Rotational levels of ¹³⁸Ba²⁸Si up to J = 80

For the ³Σ⁻ state of ¹³⁸Ba²⁸Si, with electron spin ignored, let ρ = r/(3.062 Å) > 0 be the scaled bond length and z = 1 − 1/ρ. At rotational quantum number J, in cm⁻¹,

H_J = 0.07731(−d²/dρ² + J(J + 1)/ρ²) + V, V = 147400z² − 168000z³ − 284000z⁴ − 190000z⁵ + 10000000z⁶.

The constant B = 0.07731 belongs to the reduced mass 23.258 u. V was fitted to B3LYP/def2-TZVPP energies from 2.77 to 3.50 Å (rms error 0.8 cm⁻¹ about its unrounded minimum) and made to keep a single well outside that range; the rounded numbers define H_J.

Bound the lowest eigenvalue E(J) for J ≤ 80, and the rotational constant B₀ = 0.07731⟨1/ρ²⟩ of the J = 0 state. All claims are about this model, not about experiment.

Bounds, including the coefficients of linear ones, the range of B₀'s percentage change and any figure marked "at least", are rounded outwards (lower ones down, upper ones up). Gaps and percentages come from the printed numbers.

By Sturm's theorem V ≥ 117200(z − 0.00026)² − 0.04 for all z < 1. The right side is Kratzer's potential, 117200/ρ² − 234339.1/ρ + 117139. Its 1/ρ² term joins the centrifugal one, leaving a Coulomb problem at any J. With g = 117200/0.07731 = 1515974.65 and n = ½ + √(g + (J + ½)²),

E(J) ≥ 117200·0.99974²·(1 − g/n²) − 0.04.

At J = 0, n = 1231.749324 and E ≥ 95.0; at J = 80, n = 1234.377991 and E ≥ 593.0. The curve 116800z², also under V and with its own g = 1510800.67, gives a lower bound β on the next level when n is raised by 1.

Trial functions ρ^p exp(−bρ) have rational moments. For J = 0 take p = 1377.86 and b = 1376, so that (2755.72 − k)⟨zᵏ⁺¹⟩ = (3.72 − 2k)⟨zᵏ⟩ + k⟨zᵏ⁻¹⟩ and ⟨z⟩ = 0.00135, ⟨z²⟩ = 0.000363856, ⟨z³⟩ = 9.434×10⁻⁷, ⟨z⁴⟩ = 3.958×10⁻⁷, ⟨z⁵⟩ = 7.56×10⁻¹⁰ and ⟨z⁶⟩ = 7.18×10⁻¹⁰. The kinetic energy is 0.07731·1376²/2754.72 = 53.1368 and ⟨V⟩ = 53.6324 − 0.1585 − 0.1124 − 0.0001 + 0.0072. The sum ε, rounded up below, is an upper bound, and with the variance σ² Temple's lower bound is ε − σ²/(β − ε).

J | Kratzer's bound | p | b | ε | σ² | β | Temple's bound
0 | 95.0 | 1377.86 | 1376 | 106.506 | 8.14 | 284.5 | 106.459
20 | 127.4 | 1377.2 | 1375 | 138.893 | 8.19 | 316.9 | 138.846
40 | 221.4 | 1376.05 | 1373 | 232.889 | 8.21 | 410.7 | 232.842
60 | 376.8 | 1374.5 | 1370 | 388.255 | 8.28 | 565.8 | 388.207
80 | 593.0 | 1371.55 | 1365 | 604.596 | 8.40 | 781.5 | 604.548

At J = 80 the gap between the bounds, relative to the rotational energy 498.1, is 2.3% with Kratzer's curve (200 ms) and 0.0096% with Temple's (80 ms, given β). Mixing in the powers ρ^(p−2) to ρ^(p+2) gives [604.582153, 604.582166], or 2.6×10⁻⁶% (4 ms, given β, p and b), and with ρ^(p−4) to ρ^(p+4) the gap is 2.0×10⁻⁷% (7 ms). Those nine functions give 106.492491 ≤ E(0) ≤ 106.492492, 138.879740 ≤ E(20) ≤ 138.879741, 232.875534 ≤ E(40) ≤ 232.875535, 388.241392 ≤ E(60) ≤ 388.241393 and 604.582164 ≤ E(80) ≤ 604.582165.

H_J is linear in λ = J(J + 1), so E is a minimum of linear functions and concave in λ. It lies above the chord from λ = 0 to 6480, and below the line given by the J = 0 trial function, whose ⟨1/ρ²⟩ is 2752²/(2755.72·2754.72). For all 81 values of J at once,

106.492 + 0.0768656λ ≤ E(J) ≤ 106.506 + 0.0771295λ.

At J = 40 (λ = 1640) this reads 232.551584 ≤ E ≤ 232.99838. The chord loses 0.32 there, against 11 for Kratzer's curve.

B₀ is the slope at λ = 0, so it lies between the slopes of the chords on either side. The operator is just as well defined for the unphysical λ = ±¼. Thirteen functions give E ≥ 106.4732095262 at λ = −¼, E ≤ 106.4924919271 at 0 and E ≥ 106.5117743227 at ¼, so 0.077129582 ≤ B₀ ≤ 0.077129604. Zero-point motion thus changes the rotational constant of ¹³⁸Ba²⁸Si by −0.2334% to −0.2333%. Dunham's first-order estimate, with ω = 2√(0.07731·147400) and a₁ = −168000/147400 − 2, is B + 3B²(1 + a₁)/ω = 0.077130295, too high by at least 6.9×10⁻⁷.

Concavity also makes the rigid rotor E(0) + B₀λ an upper bound. Its certified excess, beside the usual centrifugal estimate (0.07731²/147400)λ², is:

J | excess | estimate
20 | [0.007174, 0.007186] | 0.0071527
40 | [0.109470, 0.109509] | 0.109059
60 | [0.545368, 0.545451] | 0.54317
80 | [1.71001, 1.71017] | 1.70264

At J = 80 the estimate is too low by at least 0.0073.

Gaps and ratios use the printed bounds unless stated. Intermediate decimals and uncertified values are each rounded from full precision.